Quantum Max Cut on a graph with 7 vertices and 10 edges

On 7 qubits, hᵢⱼ = (1 − SWAPᵢⱼ)/2 projects on a singlet. Bound the top eigenvalue λ of Σ hᵢⱼ over the 10 edges 1–2, 1–5, 2–3, 3–4, 3–5, 3–6, 4–5, 4–7, 5–6, 6–7.

Bounds are rounded outwards (lower ones down, upper ones up). Percentages come from the printed bounds, and the share of λ that the matching achieves is rounded down.

Any state's score bounds λ from below. A maximum cut, {1,3,5,7} | {2,4,6}, misses 1–5, 3–5, and scores 8/2 as a product state. Singlets on the matching 1–5, 3–6, 4–7 leave 1/4 on the other edges, and score 3 + 7/4 = 4.75.

From above, a star of d edges has Σh ≤ (d+1)/2, so the positive parts of 2⟨h⟩ − 1 form a fractional matching. Its dual, yᵢ + yⱼ ≥ 1 with y = 1/2 on every vertex, gives λ ≤ (10 + 3.5)/2 = 6.75.

Squares of Hermitian operators are nonnegative, and expand by h² = h and {hᵢⱼ, hᵢₖ} = (hᵢⱼ + hᵢₖ − hⱼₖ)/2. Images are under the 4 symmetries generated by (4 6) and (1 2)(3 5).
  (3 − 2(h₁₂ + h₁₅))² = 9 − 6(h₁₂ + h₁₅) − 2h₂₅, weight 17, 2 images
  (2 − (h₃₄ + h₄₅ + h₄₇))² = 4 − 2(h₃₄ + h₄₅ + h₄₇) − 0.5(h₃₅ + h₃₇ + h₅₇), weight 42, 2 images
  (9 − 4(h₁₅ + h₄₅ + h₅₆) − 3h₃₅)² = 81 − 34(h₁₅ + h₄₅ + h₅₆) − 27h₃₅ − 6(h₁₃ + h₃₄ + h₃₆) − 8(h₁₄ + h₁₆ + h₄₆), weight 3, 2 images
  (3 − 2(h₄₇ + h₆₇))² = 9 − 6(h₄₇ + h₆₇) − 2h₄₆, weight 20
The weighted sum is ≥ 0, with constant 2×17×9 + 2×42×4 + 2×3×81 + 20×9 = 1308. Dropping non-edges, each coefficient of −h should reach 204:
  1–2: 2×17×6 = 204
  1–5, 2–3: 17×6 + 3×34 = 204
  3–4, 3–6, 4–5, 5–6: 42×2 + 3×6 + 3×34 = 204
  3–5: 2×42×0.5 + 2×3×27 = 204
  4–7, 6–7: 42×2 + 20×6 = 204
So λ ≤ 1308/204 < 6.4118.

Diagonalization certifies 5.73276 ≤ λ ≤ 5.73277. Measured from the lower end, the stars are 18% off and these squares 12%. At level k of a hierarchy, a semidefinite program finds the best sum of squares of degree-k polynomials in Paulis or swaps:
  Pauli level 1 (10 moments): λ ≤ 8.0726, 41% off
  swap level 1 (47 moments): λ ≤ 5.9741, 4.2% off
  Pauli level 2 (47 moments): λ ≤ 5.8763, 2.5% off
  swap level 2 (81 moments, 0.7 s): λ ≤ 5.73277, <0.001% off

Uncertified ⟨h⟩ at swap level 1 (in brackets, the top eigenstate), for one edge of each symmetry class: 0.69 (0.49) on 1–2, 0.70 (0.82) on 1–5, 0.52 (0.41) on 3–4, 0.33 (0.49) on 3–5, 0.73 (0.74) on 4–7. The relaxation puts 7.765 on the 21 pairs within {1…7}, where a total spin ≥ 1/2 allows (7 − 1)(7 + 3)/8 = 7.5. That constraint alone gives 5.8264, closing 61% of the gap.

Total spin 7/2 scores 0. For each lower total spin S, the top eigenvalue, and its bound from swap level 1 with ⟨hS²⟩ = S(S+1)⟨h⟩ imposed:
  S = 5/2, irrep [6,1], dimension 7 − 1 = 6: x/2 ≈ 2.707, where x² − 8x + 14 = 0; bound 2.717
  S = 3/2, irrep [5,2], dimension 21 − 7 = 14: x/2 ≈ 4.543, where x⁴ − 22x³ + 163x² − 462x + 428 = 0; bound 4.685
  S = 1/2, irrep [4,3], dimension 35 − 21 = 14: x/2 ≈ 5.733, where x⁴ − 30x³ + 319x² − 1412x + 2190 = 0; bound 5.820
Only S = 1/2 has a bound reaching λ.

By the printed squares alone, the matching achieves 4.75/6.4118 ≥ 74.0% of λ. With an integral matching the star formula would read (10 + 3)/2 = 6.5, and the squares prove that too.